Two-sided bounds for a Dirac particle in the Tietz potential

In the continuum in three dimensions (ħ = c = 1, unit mass), the radial Dirac equations are G′ + κG/r = (1 + E − V)F and F′ − κF/r = (1 − E + V)G, with V = −0.6/(r(1 + 0.02r)²). The less singular solution is taken at r = 0. Bound the lowest level above −1 for κ = −1 (1s1/2), κ = −2 (2p3/2) and κ = 1 (2p1/2). Errors are relative to the binding energy 1 − E.

Bounds are rounded outwards (lower ones down, upper ones up). Errors come from the printed numbers.

Eliminating F shows that Q = ∫[(G′ + κG/r)²/(1 + E − V) + (1 − E + V)G²] dr vanishes on an eigenfunction. Its denominator is positive for E > −1, as V ≤ 0. Completing the square with any guess y(r) for −F/G gives Q ≥ ∫(1 + y²)(L − E)G² dr, where L = V + (1 − y² + y′ − 2κy/r)/(1 + y²). So E ≥ inf L. Since Q falls as E rises, any G with Q < 0 at a trial energy under 1 puts a level below it (Talman's minimax). Averages are taken in G². From a simple start, and with coefficients from convex optimization, each step adds the term that does best and can be rounded and proved in interval arithmetic, with near ties going to the shorter formula. A few of the others, picked by rank, are compared with it, using unrounded and uncertified optima. The tables give L at a few radii, the lower bound's error, and the time to round and prove it. Errors are measured from the middle of a validated node count's interval.

Take κ = −1 (1s1/2). As V ≥ −0.6/r, E ≥ √(1 − 0.6²) ≥ 0.800 (13%).
1. With y = 1/3, L = V + (8/9 + 2/(3r))/(10/9) ≥ 0.8, tightest at r = ∞.
2. Adding 1/(10 + r) removes 95% of the error. That gain would be 99% as large with e^(−0.1r) and 19% with r/√(0.04 + r²). With y = 0.313 + 0.22/(10 + r), y′ + 2y/r = 0.626/r + 0.22(20 + r)/(r(10 + r)²) and L ≥ 0.8214, tightest at r ≈ 1.2 and ∞.
3. Adding e^(−0.2r) removes 99% of the error. That gain would be 99.8% as large with r e^(−0.1r) and 39% with r/√(100 + r²). With y = 0.31 + 0.3976/(10 + r) − 0.016378e^(−0.2r), y′ + 2y/r = 0.62/r + 0.3976(20 + r)/(r(10 + r)²) + 0.0032756(r − 10)e^(−0.2r)/r and L ≥ 0.822537, tightest at r ≈ 0.81 and 3.4.
A node count gives 0.82255063 < E < 0.82255064.
step | L(0.3) | L(0.89) | L(1.9) | L(3.5) | L(6) | error | time
1 | 0.824 | 0.823 | 0.823 | 0.822 | 0.820 | 13% | 10 ms
2 | 0.8257 | 0.8216 | 0.8219 | 0.8233 | 0.8250 | 0.65% | 90 ms
3 | 0.822610 | 0.822538 | 0.822546 | 0.822537 | 0.822625 | 0.0077% | 0.2 s
G = r e^(−0.71r) has ⟨V⟩ ≈ −0.403416 and ⟨0.71²/(1.8271 − V)⟩ ≈ 0.230502, whose sum is below −0.1729, so E ≤ 0.8271 (2.6%). G = r^0.8 e^(−0.597r) has ⟨V⟩ ≈ −0.425202710 and ⟨(0.2/r + 0.597)²/(1.822552 − V)⟩ ≈ 0.247753708, whose sum is below −0.177448, so E ≤ 0.822552 (0.00077%). The Schrödinger equation gives about 0.8423, rest mass included, which these bounds exclude even without the node count.

Take κ = −2 (2p3/2). As V ≥ −0.6/r, E ≥ √(1 − (0.6/2)²) ≥ 0.9539 (72%).
1. With y = 0.154, L = V + (0.976284 + 0.616/r)/1.023716 ≥ 0.9536, tightest at r = ∞.
2. Adding r/(20 + r) removes 98% of the error. That gain would be 98% as large with e^(−0.05r). With y = 0.158 − 0.041r/(20 + r), y′ + 4y/r = 0.632/r − 0.164(25 + r)/(20 + r)² and L ≥ 0.9728, tightest at r ≈ 5.9.
3. Adding e^(−0.1r) removes 98% of the error. That gain would be 99% as large with r e^(−0.05r). With y = 0.171 − 0.0577r/(20 + r) − 0.01708e^(−0.1r), y′ + 4y/r = 0.684/r − 0.2308(25 + r)/(20 + r)² + 0.001708(r − 40)e^(−0.1r)/r and L ≥ 0.9732241, tightest at r ≈ 4.5 and 12.
A node count gives 0.97323392 < E < 0.97323393.
step | L(2) | L(4.6) | L(7.9) | L(12) | L(20) | error | time
1 | 0.9772 | 0.9751 | 0.9732 | 0.9713 | 0.9684 | 73% | 10 ms
2 | 0.97586 | 0.97293 | 0.97294 | 0.97342 | 0.97407 | 1.6% | 50 ms
3 | 0.973345 | 0.9732242 | 0.9732298 | 0.9732248 | 0.9732850 | 0.037% | 0.1 s
G = r² e^(−0.3r) has ⟨V⟩ ≈ −0.07075541 and ⟨0.3²/(1.9733 − V)⟩ ≈ 0.04405512, whose sum is below −0.0267, so E ≤ 0.9733 (0.25%). G = r^1.86 e^(−0.279r) has ⟨V⟩ ≈ −0.070803994 and ⟨(0.14/r + 0.279)²/(1.9732375 − V)⟩ ≈ 0.044041455, whose sum is below −0.0267625, so E ≤ 0.9732375 (0.013%).

Take κ = 1 (2p1/2).
1. With y = −0.01 − e^(−0.5r), y′ − 2y/r = 0.02/r + (2/r + 0.5)e^(−0.5r) and L ≥ 0.9572, tightest at r ≈ 6.7.
2. Adding 1/(1 + r) removes 65% of the error. That gain would be 70% as large with r e^(−r). With y = 0.133 − 0.26e^(−0.5r) − 1.26/(1 + r), y′ − 2y/r = −0.266/r + 0.13(4 + r)e^(−0.5r)/r + 1.26(2 + 3r)/(r(1 + r)²) and L ≥ 0.9646, tightest at r ≈ 2.1 and 7.2.
3. Adding r/(25 + r²) removes 87% of the error. That gain would be 97% as large with r/(5 + r). With y = 0.121 + 1.4e^(−0.5r) − 3.811/(1 + r) + 2.866r/(25 + r²), y′ − 2y/r = −0.242/r − 0.7(4 + r)e^(−0.5r)/r + 3.811(2 + 3r)/(r(1 + r)²) − 2.866(25 + 3r²)/(25 + r²)² and L ≥ 0.96803, tightest at r ≈ 5.3 and 14.
A node count gives 0.9685398 < E < 0.9685399.
step | L(1) | L(3.7) | L(6.7) | L(11) | L(20) | error | time
1 | 0.9856 | 0.9694 | 0.9572 | 0.9676 | 0.9855 | 36% | 80 ms
2 | 1.0155 | 0.9668 | 0.9648 | 0.9663 | 0.9697 | 13% | 0.2 s
3 | 0.96976 | 0.96855 | 0.96825 | 0.96823 | 0.96891 | 1.6% | 0.3 s
G = r² e^(−0.34r) has ⟨V⟩ ≈ −0.0822995 and ⟨(3/r − 0.34)²/(1.96953 − V)⟩ ≈ 0.0518261, whose sum is below −0.03047, so E ≤ 0.96953 (3.1%). G = r^1.52 e^(−0.271r) has ⟨V⟩ ≈ −0.08729401 and ⟨(2.52/r − 0.271)²/(1.968616 − V)⟩ ≈ 0.05590974, whose sum is below −0.031384, so E ≤ 0.968616 (0.24%).

Without the node counts, the best bounds above put E(−2) − E(−1) between 0.150672 and 0.150701, and E(1) − E(−2) between −0.00521 and −0.00460, which fixes the sign of this spin–orbit splitting.